Electrons at fillings 2/11, 1/3 and 4/9 of bilayer graphene's N = 2 Landau level, near a stronger dielectric

Spin-polarized electrons on the infinite plane are confined to bilayer graphene's N = 2 Landau level, with ν particles per flux quantum. Lengths are in magnetic lengths ℓ, and energies in e²/ℓ. A half-space with 3 times the host's permittivity begins at distance 0.5, which gives each unit charge an image −0.5. The pair potential is v(r) = 1/r − 0.5/√(r² + 1), with transform v̂(k) = 2π(1 − 0.5 exp(−k))/k. The level's form factor is F = 1 − (1/2)x + (1/16)x², with x = k². We bound ε, the least interaction energy per particle less the uniform mean field, in this projected model.

Bounds are rounded outwards: lower ones and their terms down, and upper ones (the trial states' energies) up. Gaps and percentages come from the printed numbers.

The guiding centres Rⱼ have a structure factor s = ⟨|Σⱼ exp(ik·Rⱼ)|²⟩/N ≥ 0, averaged over angles and without the mean density's peak. Write x = k² and [f] = ∫s f exp(−x/2) dx. A particle has on average aₘ = 2ν − 2(−1)ᵐ + [Lₘ] ≥ 0 partners of relative angular momentum m, with Laguerre's Lₘ(x). The statistics make aₘ = 0 for even m. With U = (1 − (1/2)x + (1/16)x²)² v̂/(4π), ε = ε₀ + [U]/2, where ε₀ = −½∫U exp(−x/2) dx = −0.25614, rounded down. Since s ≥ 0, any W ≤ U has [W] ≤ [U]. A certificate is a W whose moment the constraints bound from below. Interval arithmetic proves each inequality for all x > 0.

Those are the pair constraints. For three-fermion operators O, ⟨O†O + OO†⟩ ≥ 0 gives matrix conditions on the same unknowns. T2 is for a pair with odd m and a hole with angular momentum j about it, up to some m + j. Its diagonal is aₘ/4 + [ψ] ≥ 1, where ψ = 2(i!/(i + l)!) xˡ Lᵢ⁽ˡ⁾(x)² exp(−x/2), i = min(m, j) and l = |m − j|. T1 is for three particles, up to some total angular momentum, and starts with 3a₁ + a₃ ≥ 16 − 16/(3ν).

ν = 2/11.
W = 0.1804L₀ + 0.1045L₁ + 0.0646L₂ + 0.0192L₃ + 0.0205L₄ + 0.0042L₅ = 0.3934 − 0.3943x + 0.2872x²/2 − 0.1432x³/6 + 0.0415x⁴/24 − 0.0042x⁵/120 ≤ U

x | 0.5 | 1 | 1.4 | 2 | 4 | 5.4 | 7 | 10
U | 0.3123 | 0.1291 | 0.0639 | 0.0194 | 0 | 0.0031 | 0.0577 | 0.7835
W | 0.2293 | 0.1205 | 0.0638 | 0.0148 | −0.0068 | 0.0030 | 0.0469 | 0.7354

So [W] = 0.2752 − 0.7868ν + 0.1045a₁ + 0.0192a₃ + 0.0042a₅, and ε ≥ −0.25614 + 0.06607 = −0.19007.

ν = 1/3.
W = 0.089L₀ + 0.0463L₁ + 0.03L₂ + 0.0116L₄ + 0.0009L₅ = 0.1778 − 0.1572x + 0.1086x²/2 − 0.0554x³/6 + 0.0161x⁴/24 − 0.0009x⁵/120 ≤ U

x | 0.5 | 1 | 2.4 | 4 | 7.7 | 10 | 15 | 22.2
U | 0.3123 | 0.1291 | 0.0074 | 0 | 0.1278 | 0.7835 | 7.307 | 45.28
W | 0.1117 | 0.0663 | 0.0073 | −0.0091 | 0.1267 | 0.7608 | 7.140 | 44.92

So [W] = 0.1668 − 0.3556ν + 0.0463a₁ + 0.0009a₅, and ε ≥ −0.25614 + 0.02413 = −0.23201.

ν = 4/9.
W = 0.068L₀ + 0.0354L₁ + 0.0261L₂ + 0.0117L₄ + 0.0009L₅ = 0.1421 − 0.1389x + 0.1053x²/2 − 0.0558x³/6 + 0.0162x⁴/24 − 0.0009x⁵/120 ≤ U

x | 0.5 | 1 | 2 | 3 | 4 | 5.9 | 10 | 15
U | 0.3123 | 0.1291 | 0.0194 | 0.0010 | 0 | 0.0100 | 0.7835 | 7.307
W | 0.0847 | 0.0472 | 0.0111 | 0.0010 | −0.0012 | 0.0096 | 0.7181 | 6.994

So [W] = 0.139 − 0.2842ν + 0.0354a₁ + 0.0009a₅, and ε ≥ −0.25614 + 0.00634 = −0.24980.

Upper bounds come from Hartree–Fock states. Uniform occupation gives νε₀, and each density wave adds its direct energy less its exchange. One crystal that converged poorly, and one with nearly the same aₘ as another, are left out.

State | ν = 2/11 | ν = 1/3 | ν = 4/9
uniform occupation | −0.0465 | −0.0853 | −0.1138
stripes | −0.1497 (period 5.2) | −0.1857 (period 4.4) | −0.2014 (period 4.2)
triangular Wigner crystal | −0.1765 | −0.2050 | −0.2121
triangular crystal of 2-particle bubbles | – | −0.1793 | −0.2025
triangular crystal of 3-particle bubbles | – | −0.1474 | −0.1864
triangular crystal of 4-particle bubbles | – | −0.1159 | −0.1686

Optimized lower bounds follow, first from the pair constraints up to a given m, and last with one group of them left out.

Constraints | ν = 2/11 | ν = 1/3 | ν = 4/9 | Time
s ≥ 0 alone | −0.2562 | −0.2562 | −0.2562 | –
m ≤ 1 | −0.2508 | −0.2555 | −0.2562 | 0.05 s
m ≤ 3 | −0.2193 | −0.2451 | −0.2549 | 0.09 s
m ≤ 5 | −0.1900 | −0.2318 | −0.2497 | 0.06 s
m ≤ 7 | −0.1873 | −0.2306 | −0.2492 | 0.07 s
m ≤ 11 | −0.1870 | −0.2301 | −0.2492 | 0.08 s
m ≤ 15 | −0.1869 | −0.2298 | −0.2491 | 0.1 s
m ≤ 19 | −0.1869 | −0.2297 | −0.2491 | 0.1 s
pairs and T1 to 15 | −0.1869 | −0.2297 | −0.2452 | 0.2 s
pairs and T2 to 4 | −0.1869 | −0.2297 | −0.2491 | 0.2 s
pairs and T2 to 10 | −0.1868 | −0.2284 | −0.2379 | 0.3 s
pairs and T1 to 15 and T2 to 16 | −0.1863 | −0.2252 | −0.2365 | 1.6 s
m ≤ 19 without the statistics' zeros | −0.1869 | −0.2312 | −0.2495 | –
m ≤ 19 without aₘ ≥ 0 | −0.2524 | −0.2531 | −0.2536 | –

With gaps relative to the best trial state's gain over uniform occupation:
At ν = 2/11, −0.1863 ≤ ε ≤ −0.1765 (7.5%); T1 and T2 close 5.8% of the gap that pairs leave.
At ν = 1/3, −0.2252 ≤ ε ≤ −0.2050 (17%); T1 and T2 close 18% of the gap that pairs leave.
At ν = 4/9, −0.2365 ≤ ε ≤ −0.2121 (25%); T1 and T2 close 34% of the gap that pairs leave.

The first amplitudes at the relaxations' optima are uncertified, and 0 means under 0.0005.

m | 1 | 3 | 5 | 7
pseudopotential Vₘ | 0.289 | 0.166 | 0.124 | 0.0999
ν = 2/11: aₘ with pair constraints | 0 | 0 | 0 | 0
with T1 and T2 | 0 | 0 | 0 | 0.57
in the best trial state | 0.01 | 0.09 | 0.46 | 1.09
ν = 1/3: aₘ with pair constraints | 0 | 1.39 | 1.13 | 4.77
with T1 and T2 | 0 | 1.63 | 1.89 | 1.15
in the best trial state | 0.28 | 1.40 | 2.08 | 1.52
ν = 4/9: aₘ with pair constraints | 0 | 3.91 | 0.91 | 2.31
with T1 and T2 | 0.35 | 3.10 | 1.83 | 0.95
in the best trial state | 0.83 | 2.31 | 2.05 | 1.29